Which occupied and virtual blocks of T1 and T2 matter: one S–F σ bond and two lone pairs of thiazyl fluoride with its N–S bond stretched to 1.90 Å

Thiazyl fluoride (FNS, SMILES N#SF), with its N–S bond stretched from 1.42 to 1.90 Å. Bond lengths in Å: S–F 1.75. We keep 6 electrons in 6 localized RHF/cc-pVDZ orbitals, and freeze the other 26. Filled in the mean field: 1 = σ(S–F), 2 = s(S), 3 = p(S). Empty: 4 = σ*(S–F), 5 = outer d(S), 6 = outer hybrid(S). Outer orbitals lie beyond the valence shells.

H = Σ h_pq E_pq + ½ Σ (pq|rs)(E_pq E_rs − δ_qr E_ps), where E_pq = a_p†a_q + b_p†b_q, and a and b annihilate up and down electrons. Our bounds are for this finite model, defined by these rounded integrals, with h_pq = h_qp, (pq|rs) = (qp|rs) = (rs|pq) and all others zero. Repulsion integrals under 6 were replaced by their mean field. All energies are in millihartree.
h11 = −3021, h22 = −2922, h33 = −2390, h44 = −2310, h55 = −1805, h66 = −1498, h12 = −196, h14 = −80, h24 = −121, h35 = −133, h36 = 334, h56 = −18
(11|11) = 785, (11|22) = 349, (11|33) = 331, (11|44) = 529, (11|55) = 409, (11|66) = 311, (22|22) = 579, (22|33) = 455, (22|44) = 425, (22|55) = 491, (22|66) = 436, (33|33) = 449, (33|44) = 379, (33|55) = 456, (33|66) = 401, (44|44) = 469, (44|55) = 438, (44|66) = 351, (55|55) = 523, (55|66) = 407, (66|66) = 388
(12|12) = 18, (13|13) = 8, (14|14) = 147, (15|15) = 28, (23|23) = 88, (24|24) = 66, (25|25) = 46, (26|26) = 47, (34|34) = 20, (35|35) = 72, (36|36) = 65, (45|45) = 60, (46|46) = 8, (56|56) = 20
(11|12) = 32, (11|14) = −159, (11|24) = 79, (11|35) = 74, (11|36) = −35, (22|12) = −6, (22|14) = 79, (22|24) = −17, (22|35) = −11, (22|36) = −119, (22|56) = 18, (33|12) = 7, (33|14) = 62, (33|35) = 6, (33|36) = −76, (33|56) = 8, (44|12) = 15, (44|14) = −30, (44|24) = 26, (44|35) = 31, (44|36) = −64, (44|56) = 6, (55|12) = 16, (55|14) = 67, (55|24) = 10, (55|35) = 20, (55|36) = −85, (55|56) = 10, (66|14) = 50, (66|36) = −70, (66|56) = 8
(12|14) = 11, (12|24) = 31, (12|35) = 29, (12|56) = −12, (13|15) = 10, (13|25) = 15, (13|34) = 11, (13|45) = 10, (14|24) = −11, (14|36) = −26, (15|23) = 35, (15|25) = 8, (15|26) = −17, (15|34) = 12, (15|45) = 38, (23|25) = −12, (23|26) = −50, (23|34) = 9, (23|45) = 61, (24|35) = 58, (24|56) = −23, (25|26) = 9, (25|34) = 27, (25|46) = −11, (26|45) = −31, (34|45) = 12, (35|56) = −22

We want the energy E of the lowest singlet to within 0.3, using only some blocks of the three-index conditions. A block takes each factor from one class of the mean field's orbitals: occupied (o), {1,2,3}; virtual (v), {4,5,6}. The variational 2-RDM (two-electron reduced density matrix) lower bound, or bootstrap, is a semidefinite program. Its unknowns are the one- and two-body moments (expectation values), and it minimizes ⟨H⟩ under conditions that the true state meets. The moments that it finds, the minimizer, need not be those of any state. They can be taken real, and averaged over spin rotations and the changes of orbitals' signs that leave H unchanged. We start with the sum rules ⟨N⟩ = 6, ⟨E_pq N⟩ = 6⟨E_pq⟩ and ⟨S²⟩ = 0, and with ⟨O†O⟩ ≥ 0 for every O that removes two electrons (the P condition), adds two (Q) or moves one (G). At each step we try further conditions, shortlist them, and from that list keep the cheapest that meets the target, or else the cheapest that gains at least three quarters as much as the best. A new block can be a matrix of its own, or share one with other blocks, which adds the entries between them. If it joins the last matrix that we kept, we count only the rise in cost.

For orbital 1, say, α1 = a1†a1, β1 = b1†b1, α1′ = 1 − α1, n1 = E11, m1 = 2 − n1, S1 is its spin, and z1 and d1 project on zero and double occupation. A configuration lists the number of electrons in each orbital. The upper bound comes from a trial state, here the lowest singlet eigenvector, at −10576.686. Its main configurations, with their weights rounded down, are 222000 97.5%, 022200 1.0%, 211110 0.41%, 202200 0.21%, 220020 0.14%, 112200 0.14%. Numbers are computed in floating point unless they are called proved. Proved bounds are rounded outwards. Unproved energies and gains can be off by 1 in their last digit, as we round them so that they add up. Working uses the printed numbers, an expectation value given without working uses the unrounded moments, and a 0 may be a small number rounded.

Step 1. P, Q and G give −10582.463, which leaves a gap of 5.777. We show a few of the moments, rounded, in units of 10⁻⁴. We mostly pick ones that differ a lot from the trial state's, or that a test below depends on.
moment | meaning | trial state | minimizer
m1m2 | holes in σ(S–F) times holes in s(S) | 19 | 120
m1n4 | holes in σ(S–F) times electrons in σ*(S–F) | 475 | 538
m1n5 | holes in σ(S–F) times electrons in outer d(S) | 9 | 115
m2n6 | holes in s(S) times electrons in outer hybrid(S) | 17 | 122
n5n6 | electrons in outer d(S) times electrons in outer hybrid(S) | 3 | 106
E63² | a pair from p(S) to outer hybrid(S) | −724 | −1052
E42E53 | electrons from s(S) to σ*(S–F) and from p(S) to outer d(S) | −1088 | −1246
Against the trial state, the minimizer changes the terms of H that move no electrons by +7.05. Among the others, it saves most on moving two electrons from s(S) and p(S) to σ*(S–F) and outer d(S) (−2.41), then a pair from p(S) to outer hybrid(S) (−2.13), then two electrons from σ(S–F) and s(S) to outer d(S) and outer hybrid(S) (−1.83).
With K = n4 + n5 + n6 electrons excited, ⟨K(K − 1)⟩/⟨K⟩ would be 1 for double excitations alone. It is 1.01 in the trial state and 1.90 in the minimizer, whose excitations come in larger bunches.

To find the numbered tests, we scan thousands of simple three-index inequalities at the minimizer, and pick a few that it breaks, favouring short ones with a large estimated gain.

Erdahl's T1 condition is ⟨O†O + OO†⟩ ≥ 0 for any sum O of products of three annihilators. The three-body terms cancel.
(1) This tests the amplitude for moving two electrons from σ(S–F) and outer d(S) to s(S) and outer hybrid(S) with the T1 operators u = a1a4b5, v = a1b4a5 and w = a2a4b6, writing (u,v) for ⟨u†v + vu†⟩.
(u,u) = ⟨α1α4β5 + α1′α4′β5′⟩ = ⟨α1′ − α1′α4 − α1′β5 + α4β5⟩ = 138 − 138 − 29 + 35 = 6
(v,v) = ⟨α1β4α5 + α1′β4′α5′⟩ = ⟨α1′ − α1′β4 − α1′α5 + β4α5⟩ = 138 − 131 − 29 + 35 = 13
(w,w) = ⟨α2α4β6 + α2′α4′β6′⟩ = ⟨α2′ − α2′α4 − α2′β6 + α4β6⟩ = 71 − 64 − 31 + 22 = −2, which is already impossible
(u,v) = ⟨−a4†b5†b4a5⟩ = −16
(u,w) = ⟨a2†b6†b5a1⟩ = 9
(v,w) = 0
For O = u + v − w, (O,O) = 6 + 13 + (−2) + 2(−16) − 2(9) − 2(0) = −33, which is impossible. The trial state gives 13.2.

T2 is like T1, but for products of a creator followed by two annihilators.
(2) This tests the amplitude for moving a pair from outer d(S) to outer hybrid(S) with the T2 operators u = a5†a2a6, v = b6†a2b5 and w = b5†b2a6.
(u,u) = ⟨α2α5′α6 + α2′α5α6′⟩ = ⟨α6 + α2′α5 − α2′α6 − α5α6⟩ = 42 + 24 − 30 − 27 = 9
(v,v) = ⟨α2β5β6′ + α2′β5′β6⟩ = ⟨β5 − α2′β5 + α2′β6 − β5β6⟩ = 54 − 38 + 31 − 27 = 20
(w,w) = ⟨β2β5′α6 + β2′β5α6′⟩ = ⟨α6 + β2′β5 − β2′α6 − β5α6⟩ = 42 + 24 − 31 − 26 = 9
(u,v) = ⟨a6†b6†b5a5⟩ = 19
(u,w) = ⟨a2†b5†b2a5⟩ = −14
(v,w) = 0
For O = 4u − 3v + 2w, (O,O) = 16(9) + 9(20) + 4(9) − 24(19) + 16(−14) − 12(0) = −320, which is impossible. The trial state gives 285.

A condition's cost is its number of Lagrange multipliers: one for an equation or inequality, and r(r + 1)/2 for each spin block with r rows, which makes 2034 for P, Q and G. Its least eigenvalue is that of its matrix at the current minimizer, in the moments' units, with a row for each distinct product of operators. Its gain is the rise in the bound when we add it and solve again.
condition | cost | least eigenvalue | gain
T1 on ooo | 37 | 9778 | 0.000
T1 on oov | 423 | −18 | 1.455
T1 on ovv | 423 | −17 | 1.323
T1 on vvv | 37 | 9773 | 0.000
T2 on o†oo | 423 | −12 | 0.137
T2 on o†ov | 1863 | −22 | 1.119
T2 on o†vv | 423 | 9755 | 0.000
T2 on v†oo | 423 | 9762 | 0.000
T2 on v†ov | 1863 | −22 | 1.668
T2 on v†vv | 423 | −10 | 0.315
We keep T1 on oov, and the gap falls to 4.322.

Step 2. The unit is now 10⁻⁵.
moment | meaning | trial state | minimizer
m1m3 | holes in σ(S–F) times holes in p(S) | 134 | 1009
m3n5 | holes in p(S) times electrons in outer d(S) | 1065 | 1621
n4n6 | electrons in σ*(S–F) times electrons in outer hybrid(S) | 100 | 1109
n5n6 | electrons in outer d(S) times electrons in outer hybrid(S) | 29 | 656
E63² | a pair from p(S) to outer hybrid(S) | −7238 | −10210
⟨K(K − 1)⟩/⟨K⟩ is 1.87, against 1.01 in the trial state.

(3) This tests the amplitude for moving a pair from outer d(S) to outer hybrid(S) with the T2 operators u = b5†a3a6, v = b6†a3a5 and w = b6†a3a6.
(u,u) = ⟨α3β5′α6 + α3′β5α6′⟩ = ⟨α6 + α3′β5 − α3′α6 − β5α6⟩ = 368 + 331 − 367 − 158 = 174
(v,v) = ⟨α3α5β6′ + α3′α5′β6⟩ = ⟨α5 − α3′α5 + α3′β6 − α5β6⟩ = 503 − 480 + 328 − 158 = 193
(w,w) = ⟨α3α6β6′ + α3′α6′β6⟩ = ⟨α6 − α3′α6 + α3′β6 − α6β6⟩ = 368 − 367 + 328 − 345 = −16, which is already impossible
(u,v) = ⟨−a6†b6†b5a5⟩ = −236
(u,w) = ⟨b6†b5α3′ − b6†b5α6⟩ = 9 − 15 = −6
(v,w) = ⟨a6†a5 − a6†a5α3′ − a6†a5β6⟩ = 26 − 24 − 15 = −13
For O = u + v + w, (O,O) = 174 + 193 + (−16) + 2(−236) + 2(−6) + 2(−13) = −159, which is impossible. The trial state gives 116.

(4) This tests the amplitude for moving a pair from p(S) to outer hybrid(S) with the T1 operators u = a3b3a5, v = a1b2a6 and w = a5a6b6.
(u,u) = ⟨α3β3α5 + α3′β3′α5′⟩ = ⟨α5 + α3′β3′ − α3′α5 − β3′α5⟩ = 503 + 529 − 480 − 331 = 221
(v,v) = ⟨α1β2α6 + α1′β2′α6′⟩ = ⟨α6 + α1′β2′ − α1′α6 − β2′α6⟩ = 368 + 240 − 207 − 235 = 166
(w,w) = ⟨α5α6β6 + α5′α6′β6′⟩ = ⟨1 − α5 − α6 − β6 + α5α6 + α5β6 + α6β6⟩ = 100000 − 503 − 368 − 368 + 169 + 158 + 345 = 99433
(u,v) = 0
(u,w) = ⟨a6†b6†b3a3⟩ = −5105
(v,w) = ⟨−a5†b6†b2a1⟩ = −2160
For O = 16u + 9v + w, (O,O) = 256(221) + 81(166) + 99433 + 288(0) + 32(−5105) + 18(−2160) = −32785, which is impossible. The trial state gives 57014.

From here on we list a block on its own only if its least eigenvalue is negative, and among the six lowest for single blocks. We try only a few shared matrices: up to five that add a block to the last matrix that we kept and, from step 3, up to two that pair new blocks of the other type, T1 or T2. Where there are more to choose from, we compare their least eigenvalues, and favour low ones. We solve with 12 conditions, and list 7.
condition | cost | least eigenvalue | gain
T1 on ovv | 423 | −41 | 0.125
T2 on o†ov | 1863 | −82 | 0.154
T2 on v†ov | 1863 | −127 | 0.601
T2 on v†vv | 423 | −74 | 0.106
T1 on oov and ooo in one matrix | 262 | −42 | 0.266
T1 on oov and ovv in one matrix | 1233 | −175 | 1.165
T1 on oov and vvv in one matrix | 262 | −278 | 1.810
The last addition has cut the gain of T1 on ovv from 1.323 to 0.125. We keep T1 on oov and vvv in one matrix, and the gap falls to 2.512.

Step 3.
moment | meaning | trial state | minimizer
d6 | outer hybrid(S) doubly occupied | 165 | 227
m2m3 | holes in s(S) times holes in p(S) | 437 | 946
m2n4 | holes in s(S) times electrons in σ*(S–F) | 1614 | 2200
m3n4 | holes in p(S) times electrons in σ*(S–F) | 881 | 1572
E41² | a pair from σ(S–F) to σ*(S–F) | −20446 | −21209
⟨K(K − 1)⟩/⟨K⟩ is 1.41, against 1.01 in the trial state.

(5) This tests the spins and occupations of s(S), p(S) and outer d(S) with the T2 operators u = b6†a3a6, v = b2†a2a3 and w = b5†a3a5.
(u,u) = ⟨α3α6β6′ + α3′α6′β6⟩ = ⟨α6 − α3′α6 + α3′β6 − α6β6⟩ = 262 − 255 + 208 − 227 = −12, which is already impossible
(v,v) = ⟨α2β2′α3 + α2′β2α3′⟩ = ⟨β2′ − α2′β2′ + α2′α3′ − β2′α3′⟩ = 663 − 398 + 171 − 303 = 133
(w,w) = ⟨α3α5β5′ + α3′α5′β5⟩ = ⟨α5 − α3′α5 + α3′β5 − α5β5⟩ = 481 − 418 + 261 − 290 = 34
(u,v) = ⟨a2†b6†b2a6⟩ = 18
(u,w) = ⟨−a5†b6†b5a6⟩ = 14
(v,w) = ⟨a2†b5†b2a5⟩ = −90
For O = 3u − 2v − 2w, (O,O) = 9(−12) + 4(133) + 4(34) − 12(18) − 12(14) + 8(−90) = −544, which is impossible. The trial state gives 479.

(6) This tests the amplitude for moving an electron from p(S) to outer d(S) with the T1 operators u = a2a4b5, v = b2a4a5 and w = b2a3a4.
(u,u) = ⟨α2α4β5 + α2′α4′β5′⟩ = ⟨α2′ − α2′α4 − α2′β5 + α4β5⟩ = 663 − 614 − 274 + 271 = 46
(v,v) = ⟨β2α4α5 + β2′α4′α5′⟩ = ⟨β2′ − β2′α4 − β2′α5 + α4α5⟩ = 663 − 486 − 274 + 176 = 79
(w,w) = ⟨β2α3α4 + β2′α3′α4′⟩ = ⟨α4 + β2′α3′ − β2′α4 − α3′α4⟩ = 2026 + 303 − 486 − 352 = 1491
(u,v) = ⟨−a2†b5†b2a5⟩ = 90
(u,w) = ⟨a2†b5†b2a3⟩ = 42
(v,w) = ⟨a5†a3β2′ − a5†a3α4⟩ = −79 − 60 = −139
For O = 8u − 7v − w, (O,O) = 64(46) + 49(79) + 1491 − 112(90) − 16(42) + 14(−139) = −4392, which is impossible. The trial state gives 6209.

We solve with 12 conditions, and list 9.
condition | cost | least eigenvalue | gain
T1 on ovv | 423 | −31 | 0.037
T2 on o†oo | 423 | −11 | 0.003
T2 on o†ov | 1863 | −44 | 0.061
T2 on v†ov | 1863 | −69 | 0.135
T2 on v†vv | 423 | −7.0 | 0.001
T1 on oov, vvv and ooo in one matrix | 327 | −45 | 0.285
T1 on oov, vvv and ovv in one matrix | 1458 | −105 | 0.891
T2 on o†oo and o†ov in one matrix | 3987 | −99 | 0.245
T2 on o†ov and v†ov in one matrix | 7371 | −98 | 0.638
We keep T1 on oov, vvv and ovv in one matrix, and the gap falls to 1.621.

Step 4.
moment | meaning | trial state | minimizer
d6 | outer hybrid(S) doubly occupied | 165 | 216
z3 | p(S) empty | 365 | 515
m2m3 | holes in s(S) times holes in p(S) | 437 | 906
m3n4 | holes in p(S) times electrons in σ*(S–F) | 881 | 1583
E63² | a pair from p(S) to outer hybrid(S) | −7238 | −8112
Against the trial state, the minimizer changes the terms of H that move no electrons by +2.04. Among the others, it saves most on moving a pair from p(S) to outer hybrid(S) (−0.57), then a pair from σ(S–F) to σ*(S–F) (−0.51), then a pair from p(S) to outer d(S) (−0.49).
⟨K(K − 1)⟩/⟨K⟩ is 1.40, against 1.01 in the trial state.

(7) This tests the spins and occupations of s(S), p(S) and outer d(S) with the T2 operators u = b3†a2a3, v = b6†a2a6 and w = b5†a2a5.
(u,u) = ⟨α2α3β3′ + α2′α3′β3⟩ = ⟨β3′ + α2′α3′ − α2′β3′ − α3′β3′⟩ = 726 + 168 − 285 − 515 = 94
(v,v) = ⟨α2α6β6′ + α2′α6′β6⟩ = ⟨α6 − α2′α6 + α2′β6 − α6β6⟩ = 259 − 98 + 77 − 216 = 22
(w,w) = ⟨α2α5β5′ + α2′α5′β5⟩ = ⟨α5 − α2′α5 + α2′β5 − α5β5⟩ = 443 − 158 + 228 − 260 = 253
(u,v) = ⟨−a3†b6†b3a6⟩ = −38
(u,w) = ⟨−a3†b5†b3a5⟩ = −134
(v,w) = ⟨−a5†b6†b5a6⟩ = 7
For O = 2u + 2v + w, (O,O) = 4(94) + 4(22) + 253 + 8(−38) + 4(−134) + 4(7) = −95, which is impossible. The trial state gives 60.

We solve with 10 conditions, and list 5.
condition | cost | least eigenvalue | gain
T2 on o†ov | 1863 | −40 | 0.016
T2 on v†ov | 1863 | −39 | 0.048
T1 on oov, vvv, ovv and ooo in one matrix | 552 | −64 | 0.343
T2 on o†vv and v†ov in one matrix | 3987 | −86 | 0.170
T2 on o†ov and v†oo in one matrix | 3987 | −71 | 0.158
We keep T1 on oov, vvv, ovv and ooo in one matrix, and the gap falls to 1.278.

Step 5.
moment | meaning | trial state | minimizer
d6 | outer hybrid(S) doubly occupied | 165 | 206
m2m3 | holes in s(S) times holes in p(S) | 437 | 851
m3n4 | holes in p(S) times electrons in σ*(S–F) | 881 | 1508
S5·S6 | spin correlation of outer d(S) and outer hybrid(S) | −5 | 15
E53² | a pair from p(S) to outer d(S) | −7791 | −8547
⟨K(K − 1)⟩/⟨K⟩ is 1.34, against 1.01 in the trial state.

(8) This tests the spins and occupations of s(S), p(S) and outer d(S) with the T2 operators u = b6†a3a6, v = b2†a2a3 and w = b5†a3a5.
(u,u) = ⟨α3α6β6′ + α3′α6′β6⟩ = ⟨α6 − α3′α6 + α3′β6 − α6β6⟩ = 244 − 236 + 197 − 206 = −1, which is already impossible
(v,v) = ⟨α2β2′α3 + α2′β2α3′⟩ = ⟨β2′ − α2′β2′ + α2′α3′ − β2′α3′⟩ = 624 − 360 + 150 − 275 = 139
(w,w) = ⟨α3α5β5′ + α3′α5′β5⟩ = ⟨α5 − α3′α5 + α3′β5 − α5β5⟩ = 446 − 406 + 276 − 253 = 63
(u,v) = ⟨a2†b6†b2a6⟩ = 20
(u,w) = ⟨−a5†b6†b5a6⟩ = 10
(v,w) = ⟨a2†b5†b2a5⟩ = −77
For O = 3u − v − w, (O,O) = 9(−1) + 139 + 63 − 6(20) − 6(10) + 2(−77) = −141, which is impossible. The trial state gives 190.

We solve with 8 conditions, and list 5.
condition | cost | least eigenvalue | gain
T2 on o†ov | 1863 | −74 | 0.064
T2 on v†ov | 1863 | −57 | 0.161
T2 on v†vv | 423 | −0.37 | 0.000
T2 on o†ov and v†oo in one matrix | 3987 | −95 | 0.149
T2 on o†ov and v†vv in one matrix | 3987 | −88 | 0.262
The last addition has raised the gain of T2 on o†ov from 0.016 to 0.064. We keep T2 on o†ov and v†vv in one matrix, and the gap falls to 1.016.

Step 6. The unit is now 10⁻⁴.
moment | meaning | trial state | minimizer
m2m3 | holes in s(S) times holes in p(S) | 44 | 83
m3n4 | holes in p(S) times electrons in σ*(S–F) | 88 | 157
n4n5 | electrons in σ*(S–F) times electrons in outer d(S) | 48 | 84
E41² | a pair from σ(S–F) to σ*(S–F) | −2045 | −2068
E51E62 | electrons from σ(S–F) to outer d(S) and from s(S) to outer hybrid(S) | 295 | 423
⟨K(K − 1)⟩/⟨K⟩ is 1.29, against 1.01 in the trial state.

We solve with 8 conditions, and list 5.
condition | cost | least eigenvalue | gain
T2 on v†ov | 1863 | −0.74 | 0.006
T2 on o†ov, v†vv and o†oo in one matrix | 2934 | −0.65 | 0.051
T2 on o†ov, v†vv and o†vv in one matrix | 2934 | −0.53 | 0.035
T2 on o†ov, v†vv and v†oo in one matrix | 2934 | −4.0 | 0.292
T2 on o†ov, v†vv and v†ov in one matrix | 7209 | −1.3 | 0.077
We keep T2 on o†ov, v†vv and v†oo in one matrix, and the gap falls to 0.724.

Step 7.
moment | meaning | trial state | minimizer
m3 | holes in p(S) | 126 | 140
n4 | electrons in σ*(S–F) | 362 | 378
m3n4 | holes in p(S) times electrons in σ*(S–F) | 88 | 116
E41² | a pair from σ(S–F) to σ*(S–F) | −2045 | −2073
E42² | a pair from s(S) to σ*(S–F) | −919 | −955
Against the trial state, the minimizer changes the terms of H that move no electrons by +1.58. Among the others, it saves most on moving a pair from σ(S–F) to σ*(S–F) (−0.42), then a pair from s(S) to σ*(S–F) (−0.24), then an electron from σ(S–F) to σ*(S–F) (−0.23).

We solve with 6 conditions, and list 3.
condition | cost | least eigenvalue | gain
T2 on o†ov, v†vv, v†oo and o†oo in one matrix | 3744 | −1.5 | 0.220
T2 on o†ov, v†vv, v†oo and o†vv in one matrix | 3744 | −1.0 | 0.036
T2 on o†ov, v†vv, v†oo and v†ov in one matrix | 8910 | −3.6 | 0.249
We keep T2 on o†ov, v†vv, v†oo and o†oo in one matrix, and the gap falls to 0.504.

We stop here, at our limit of seven steps.

T2′ extends T2 by letting each of its two squares add its own single annihilators, on any of the same orbitals, to O.
These seven additions cost 13360, and fall short of the target. Leaving out each matrix in turn would lose 0.295 and 0.774. For comparison, P, Q and G would leave 1.278 with all of T1 at a cost of 2695, or 0.041 with all of T2′ at a cost of 30201.

For the conditions that we kept, the Lagrange multipliers write H as a constant plus terms with nonnegative expectation values (a sum-of-squares certificate, too long to print). Rounding them and the trial state, checking in exact arithmetic and rounding the result outwards proves −10577.191 ≤ E ≤ −10576.686.
Evaluating the certificate in the trial state shows where the remaining gap is, rounded so as to add up: 0.008 in P, 0.020 in Q, 0.141 in G, 0.182 in T1 on oov, vvv, ovv and ooo in one matrix and 0.153 in T2 on o†ov, v†vv, v†oo and o†oo in one matrix.